Bounds on the magnetization of the extended Hubbard model on a chain with triangles and three sites per cell at n = 1

Spin-½ electrons move on an infinite one-dimensional lattice with sites A, B and C in each cell. Each cell's bonds, with the far end's cell offset in brackets, are of four types:
  α: A–C, A–C(1)
  β: B–C
  γ: A–A(1)
  δ: C–C(1)
Coordination numbers are 4 for A, 1 for B, and 5 for C.

  H = Σ_bonds [−t T_ij + V q_i q_j] + Σ_sites (U/2) q_i²,

with T_ij = Σ_σ (c†_iσ c_jσ + h.c.) and q_i = n_i − 1. Here t = 1, V = 1 and U = 1. There is n = 1 electron per site. Let m be twice the total Sᶻ per site, and e(m) the lowest energy per site at that m. How large can m be in a ground state, with and without a field term −b m?

Bounds are rounded outwards (lower ones down, upper ones up), the lines' intercepts down and trial values Φ up; a tiny safety margin can shift even round values. Percentages come from the printed numbers, and the percentage of saturation is rounded up.

Lower bounds come from Anderson's argument. In a symmetry-averaged state equivalent terms have equal means, so one cell of H − μ Σ q_i − 2bSᶻ has the same mean as any cluster operator h with the same total coefficient for each type of term. That mean is at least the lowest level of h over all particle numbers, or the sum of these if several clusters share h. The coefficients are optimized on the sites A0 C0 A1 C1 (I) and A0 A1 B1 C1 (II), and then on A0 C0 A1 B1 C1 A2 C2, there with T_ij and S_i·S_j allowed on further pairs (S_i the spin at i), in 5 s a point. Sites are named by position, so B1 is site B of cell 1. Upper bounds are from matrix-product states of bond dimension up to 56. The gap between the two is given relative to the energy 1.420 that the lowest trial state gains over uncorrelated sites, filled at random so as to minimize just the on-site terms. These have energy 0.

At m = 1/9, with sites numbered from 1 as listed, the coefficients on four sites, at μ = −0.01 and b = 1.21, round to
  h on I = −0.84 T_12 − 0.23 T_14 − 0.83 T_34 − 0.82 T_13 − T_24 + 0.4 q_1² + 0.11 q_3² + 0.12 q_2² + 0.52 q_4² + 0.25 q_1 q_2 + 0.73 q_1 q_4 + 0.37 q_3 q_4 + 0.89 q_1 q_3 + q_2 q_4 − 0.07 q_1 + 0.09 q_3 + 0.07 q_2 − 0.07 q_4 − 0.81 Sᶻ_1 − 0.81 Sᶻ_3 − 0.1 Sᶻ_2 − 0.09 Sᶻ_4.
  h on II = −0.1(T_14 + T_24)/2 − T_34 − 0.18 T_12 − 0.01(q_1² + q_2²)/2 + 0.5 q_3² − 0.14 q_4² + 0.65(q_1 q_4 + q_2 q_4)/2 + q_3 q_4 + 0.11 q_1 q_2 − 0.01(q_1 + q_2)/2 + 0.01 q_3 + 0.01 q_4 − 0.8(Sᶻ_1 + Sᶻ_2)/2 − 2.42 Sᶻ_3 − 2.23 Sᶻ_4.
With 0, 1, 2, … electrons the lowest levels are about 4.37, 0.23, −2.86, −4.01, −4.060, −3.73, −2.25, 0.60, 4.41 on I; 2.10, −1.56, −2.38, −2.778, −2.779, −2.778, −2.40, −1.56, 2.12 on II. The proved minima give e ≥ [−4.0597 − 2.7790 + 1.21 × 1/3]/3 ≥ −2.146. A separate certificate, not shown, has less rounded coefficients, and its own minima over all particle numbers give −2.145.

At m = 7/9, the coefficients on four sites, at μ = −0.25 and b = 3.42, round to
  h on I = −0.68 T_12 − T_14 − 0.32 T_34 − T_13 − T_24 + 0.54 q_1² − 0.04 q_3² + 0.59 q_4² + 0.42 q_1 q_2 + 0.97 q_1 q_4 + 0.61 q_3 q_4 + q_1 q_3 + q_2 q_4 + 0.37 q_1 − 0.12 q_3 + 0.02 q_2 + 0.25 q_4 − 4.3 Sᶻ_1 − 2.54 Sᶻ_3 − 2.75 Sᶻ_2 − 3.39 Sᶻ_4.
  h on II = −T_34 + 0.5 q_3² − 0.09 q_4² + q_3 q_4 + 0.25 q_3 − 0.02 q_4 − 6.84 Sᶻ_3 − 0.7 Sᶻ_4.
The levels are about 4.57, −1.75, −4.90, −6.02, −6.497, −6.490, −5.11, −0.78, 5.61 on I; 1.18, −3.763, −3.770, −3.770, −3.770, −3.770, −3.770, −3.770, 1.64 on II. The proved minima give e ≥ [−6.4968 − 3.7701 + 3.42 × 7/3]/3 ≥ −0.763. A separate certificate with less rounded coefficients gives −0.761.

The table's other lower bounds, including all those on 7 sites, come from separate certificates that are not shown. Unless stated otherwise, what follows uses the better lower bound in each row. Full polarization is m = 1. Each certificate holds at every m, as a line of slope b below e(m).
m | lower bound, 4 sites | lower bound, 7 sites | upper bound | gap | the better bound's line
0 | −2.271 | −1.531 | −1.420 | 7.8% | −1.531
1/9 | −2.145 | −1.525 | −1.391 | 9.4% | −1.548 + 0.201m
1/3 | −1.845 | −1.414 | −1.238 | 12% | −1.685 + 0.812m
5/9 | −1.427 | −1.182 | −1.045 | 9.6% | −1.929 + 1.344m
2/3 | −1.142 | −0.981 | −0.868 | 8.0% | −2.444 + 2.194m
7/9 | −0.761 | −0.714 | −0.640 | 5.2% | −3.21 + 3.209m
The fully polarized state is a single product state, with e(1) = 0 exactly.

Without a field, no line may lie above a trial energy at the ground state's m. Here the state with m = 0 reaches −1.420, so m ≤ (−1.420 + 1.685)/0.812 ≤ 0.33. That is 33% of saturation at most. By convexity and spin reversal e(0) is the minimum, so full polarization costs at least 0.000 + 1.420 = 1.42 and at most 0.000 + 1.531 = 1.531 per site. To beat the state with m = 7/9, saturation needs b ≥ (0.000 + 0.640)/(2/9) ≥ 2.880.

In a field, m minimizes e − bm. A line a + sm and a trial value Φ of e − bm then require a + (s − b)m ≤ Φ.
  At b = 0.6 the state with m = 1/9 reaches −1.457, so m ≤ (−1.457 + 2.444)/(2.194 − 0.6) ≤ 0.62.
  At b = 1.3 the state with m = 5/9 reaches −1.767, so m ≥ (−1.767 + 1.548)/(0.201 − 1.3) ≥ 0.19 and m ≤ (−1.767 + 3.210)/(3.209 − 1.3) ≤ 0.76.
  At b = 1.9 the state with m = 2/3 reaches −2.134, so m ≥ (−2.134 + 1.685)/(0.812 − 1.9) ≥ 0.41 and m ≤ (−2.134 + 3.210)/(3.209 − 1.9) ≤ 0.83.
  At b = 2.6 the state with m = 7/9 reaches −2.662, so m ≥ (−2.662 + 1.929)/(1.344 − 2.6) ≥ 0.58 and m ≤ (−2.662 + 3.210)/(3.209 − 2.6) ≤ 0.90.

Convexity also brackets the field that holds a given m between chords (lower limits under 0.01 are left out):
  m = 1/9: b ≤ (−1.045 + 1.525)/(4/9) ≤ 1.08
  m = 1/3: b ≥ (−1.414 + 1.420)/(1/3) ≥ 0.01 and b ≤ (−0.868 + 1.414)/(1/3) ≤ 1.64
  m = 5/9: b ≥ (−1.182 + 1.391)/(4/9) ≥ 0.47 and b ≤ (−0.640 + 1.182)/(2/9) ≤ 2.44
  m = 2/3: b ≥ (−0.981 + 1.238)/(1/3) ≥ 0.77 and b ≤ (0.000 + 0.981)/(1/3) ≤ 2.95
  m = 7/9: b ≥ (−0.714 + 1.045)/(2/9) ≥ 1.48 and b ≤ (0.000 + 0.714)/(2/9) ≤ 3.22